Moment hierarchy for a compass–Heisenberg-type model on an eight-coordinated hexagonal net, K = (1, 1), J = −0.1

Spins 1/2 with Pauli matrices σ = (X, Y, Z) sit on an infinite eight-coordinated hexagonal net. Its 3D cell has three sites (A1 to A3), and A2(−1,−2,0) is A2 shifted by (−1,−2,0) cells. Each cell's twelve bonds form two symmetry classes:
class 1, K₁ = 1: x-bonds A1–A2, A1–A2(−1,−2,0), A1–A3(0,0,−1), A1–A3(−2,−1,−1), A2–A3, A2–A3(−1,1,0) (making separate nets)
class 2, K₂ = 1: y-bonds A1–A2(1,0,0), A1–A2(−2,−2,0), A1–A3(0,−1,−1), A1–A3(−2,0,−1), A2–A3(−1,−1,0), A2–A3(0,2,0) (making separate nets)
H = Σ K σᵞᵢσᵞⱼ + J Σ σᵢ·σⱼ counts each bond once, with J = −0.1. Here γ is the bond's own axis. Bound the ground-state energy per site, e.

Bounds and proved ranges are rounded outwards (lower ends down, upper ends up). Gaps and percentages come from the printed numbers.

Let k₁, k₂ be the means of ⟨σᵞσᵞ⟩ over each class and c₁, c₂ those of ⟨σ·σ⟩ over each class. Then e = 2k₁ + 2k₂ − 0.2 c₁ − 0.2 c₂. One bond is diagonal in Bell states, with levels −0.7, −1.1, 0.9, 0.9. Term by term, e ≥ −4 × 1.1 = −4.4000.

Any state bounds e from above. These repeat a unit along the given cell vectors, perhaps with commuting or disjoint gates on top, so that interval arithmetic can evaluate them on the infinite lattice.
optimized unit | repeated by | e ≤
21 unentangled spins | (2,−1,0) (1,3,0) (1,0,1) | −1.6834
21 spins with 84 commuting gates exp(−iθSᶻSᶻ), one a bond, in local axes | (2,−1,0) (1,3,0) (1,0,1) | −1.8003
one 16-site and one 5-site cluster | (2,−1,0) (1,3,0) (1,0,1) | −1.7267
one 16-site and one 5-site cluster joined by four 4-site, one 3-site and one 2-site gate | (2,−1,0) (1,3,0) (1,0,1) | −1.7491

The matrix ⟨P†Q⟩ over any list of operators is positive semidefinite in every state. A ground state averaged over symmetries keeps its energy, so entries can be equated under translations and 6 point operations, and many vanish or coincide by spin symmetries and time reversal. Optimizing over the remaining entries, or moments, is a semidefinite program, whose dual certificate is verified in interval arithmetic. The list is centred on A1, with 1 included, and reach is the sum of an operator's sites' distances from the centre, in bonds. For example, with A1, A2, A2(1,0,0), A3(0,0,−1) as sites 0 to 3, the matrix's real part includes
P \ Q | X₀ | X₁ | X₂ | iZ₀Y₂ | iZ₀Y₃
X₀ | 1 | k₁ | ⟨X₀X₂⟩ | k₂ | ⟨Y₀Y₃⟩
X₁ | k₁ | 1 | ⟨X₁X₂⟩ | 0 | 0
X₂ | ⟨X₀X₂⟩ | ⟨X₁X₂⟩ | 1 | −⟨Z₀Z₂⟩ | 0
iZ₀Y₂ | k₂ | 0 | −⟨Z₀Z₂⟩ | 1 | ⟨Y₂Y₃⟩
iZ₀Y₃ | ⟨Y₀Y₃⟩ | 0 | 0 | ⟨Y₂Y₃⟩ | 1

rung | operators added (how many) | moments | e ≥ | relative gap to −1.8003 | uncertified k₁, k₂, c₁, c₂ | seconds
1 | X, Y, Z to reach 1 (27); H's own bond strings to reach 1 (24) | 54 | −2.5993 | 44% | −0.69, −0.69, −0.43, −0.43 | <0.1
2 | X, Y, Z to reach 2 (171) | 456 | −2.5464 | 41% | −0.69, −0.66, −0.38, −0.44 | 0.2
3 | other Pauli strings on bonds to reach 1 (48) | 456 | −2.1871 | 21% | −0.68, −0.47, −0.52, −0.05 | 0.2
4 | X, Y, Z to reach 3 (645) | 1485 | −2.1228 | 18% | −0.68, −0.44, −0.53, −0.02 | 7

Starting from rung 3's −2.1871, each group of operators is either dropped or extended by one shell:
operators | e ≥ if dropped | next reach (how many) | moments | e ≥ if extended
X, Y, Z | −2.5993 | 3 (645) | 1485 | −2.1228
H's own bond strings | −2.1871 | not run | – | –
other Pauli strings on bonds | −2.5464 | not run | – | –
Dropping X, Y, Z costs most, 0.4122 or 107% of that rung's gap.

Rung 4 raises the −4.4000 found by hand to −2.1228, with a separate certificate that isn't printed. So −2.1228 ≤ e ≤ −1.8003, which is 0.1169 to 0.4394 below the unentangled state's −1.6834. Minimizing and maximizing a mean under rung 3 and e ≤ −1.8003 bounds it too.
symmetry-averaged mean | rung 4, uncertified | best trial state | proved range
k₁ | −0.679 | −0.137 | ≤ 0.025
k₂ | −0.437 | −0.833 | ≤ 0.051
c₁ | −0.530 | 0.034 | not run
c₂ | −0.021 | −0.731 | −1.373 to 0.658

At other values of J, rung 3 and a state with commuting gates, its repeating unit and angles chosen afresh for each row, give these bounds, beside the rung's uncertified means:
J | e ≥ | e ≤ | relative gap | k₁ | k₂ | c₁ | c₂
−0.7 | −3.0535 | −2.9960 | 1.9% | −0.12 | −0.13 | 0.92 | 0.91
−0.5 | −2.3607 | −2.2649 | 4.2% | −0.21 | −0.18 | 0.78 | 0.78
−0.3 | −2.0362 | −1.5740 | 29% | −0.67 | −0.38 | −0.29 | 0.19
0.1 | −2.7179 | −2.5544 | 6.4% | −0.56 | −0.58 | −1.14 | −1.09
0.3 | −3.6540 | −3.4365 | 6.3% | −0.55 | −0.55 | −1.20 | −1.20
0.7 | −5.5934 | −5.2269 | 7.0% | −0.54 | −0.54 | −1.22 | −1.22